A moment hierarchy for spins 1 on a ring of 24

All 24 sites have spin s = 1. H = Σ J Sᵢ·Sⱼ over 24 bonds:
J = 1 on the path 1–2–…–24, 1–24
It has 2.8×10¹¹ states and 48 site symmetries. Enclose its ground-state energy E₀.

Bounds are rounded outwards (lower ones down, upper ones up). Gaps and percentages come from the printed bounds.

Luttinger–Tisza. The matrix J has det(x − J) = x²(x + 2)(x + 1)²(x − 1)²(x − 2)(x² − 3)²(x² − 2)²(x⁴ − 4x² + 1)². Its lowest eigenvalue is −2, so J + μ ⪰ 0 for μ = 2. Then H + ½Σ μSᵢ² is a sum of squares, and E₀ ≥ −½Σ μ s(s+1) = −½(24×2×2) ≥ −48.000. With s² instead, unentangled states have ⟨H⟩ ≥ −24.000.

Or split H into solvable pieces and their symmetry images, and add up the minima. S(A) sums the spins on the sites A:
  0.5 S₁·S(2,24) ≥ −0.5×1×(2 + 1) = −1.5 [24 images]
Pairs in several pieces get their full J: 2×0.5 = 1 on 1–2 (and pairs equivalent by symmetry). So E₀ ≥ −24×1.5 = −36. Luttinger–Tisza's optimum would make 0.5 S₁·S(2,24) ≈ −2.00, below its minimum.

Singlets on 1–24, 2–3, 4–5, 6–7, 8–9, 10–11, 12–13, 14–15, 16–17, 18–19, 20–21, 22–23 give E₀ ≤ −12×2 = −24.

Matrix-product states of spin 0 keeping 10, 30 and 100 multiplets (2 s) certify E₀ ≤ −33.616, −33.640 and −33.640. From below, minimize ⟨H⟩ over moments that obey ⟨O†O⟩ ≥ 0 for O in a growing span of operators, and two commutator conditions that any ground state meets. Quadratics are Sᵢ·Sⱼ, Sᵢ×Sⱼ and the symmetric traceless tensors SᵢᵃSⱼᵇ (also with i = j). Gaps are relative to the best trial energy, −33.640:
  the identity and the 24 spins, which is Luttinger–Tisza with the best μ (12 moments, <0.1 s): E₀ ≥ −48.000, gap 43%
  + quadratics on the 24 bonds (69 moments, 0.1 s): E₀ ≥ −34.685, gap 3.1%
  + quadratics on 48 pairs within distance 2 (142 moments, 0.2 s): E₀ ≥ −34.446, gap 2.4%
  + quadratics on all 276 pairs (918 moments, 5 s): E₀ ≥ −34.019, gap 1.1%
  + ⟨[H, Sᵢ·Sⱼ×Sₖ]⟩ = 0 (918 moments, 4 s): E₀ ≥ −33.996, gap 1.1%
  + ⟨[O†, [H, O]]⟩ ≥ 0 (918 moments, 9 s): E₀ ≥ −33.900, gap 0.77%
  + Sᵢ(Sⱼ·Sₖ) and Sᵢ·Sⱼ×Sₖ on connected sites (1127 moments, 8 s): E₀ ≥ −33.730, gap 0.27%
So −1.4055 ≤ E₀/24 ≤ −1.4016. Entanglement gains at least −24 + 33.64 = 9.64, and the enclosure's width, 0.09, is 0.93% of that.

The quadratics gain 13.981 in reaching −34.019. That bound falls to −34.485 (3% of the gain lost) without Sᵢ·Sⱼ, falls to −38.998 (36% of the gain lost) without Sᵢ×Sⱼ and falls to −34.059 (under 1% of the gain lost) without the tensors.

Uncertified mean ⟨Sᵢ·Sⱼ⟩ in the last relaxation (trial state in brackets), for 240 of the 276 pairs:
  distance 1: −1.405 (−1.402) on 24 pairs like 1–2
  distance 2: 0.754 (0.753) on 24 pairs like 1–3
  distance 3: −0.581 (−0.581) on 24 pairs like 1–4
  distance 4: 0.428 (0.424) on 24 pairs like 1–5
  distance 5: −0.345 (−0.340) on 24 pairs like 1–6
  distance 6: 0.279 (0.269) on 24 pairs like 1–7
  distance 7: −0.237 (−0.224) on 24 pairs like 1–8
  distance 8: 0.205 (0.188) on 24 pairs like 1–9
  distance 9: −0.184 (−0.164) on 24 pairs like 1–10
  distance 10: 0.170 (0.147) on 24 pairs like 1–11
The pieces' gap of 7.0% arises as the trial state's unrounded correlations give 0.5 S₁·S(2,24) ≈ −1.40 against −1.5.

With ⟨H⟩ at most the trial energy, quadratics and commutators certify that in any ground state ⟨Sᵢ·Sⱼ⟩, averaged over the 24 pairs like 1–3, is in [0.684, 0.819], out of [−2, 1]. Likewise S(S+1) ≤ 3.2, so the total spin is at most 1. As no loop is frustrated, Lieb–Mattis does better, and gives exactly 0.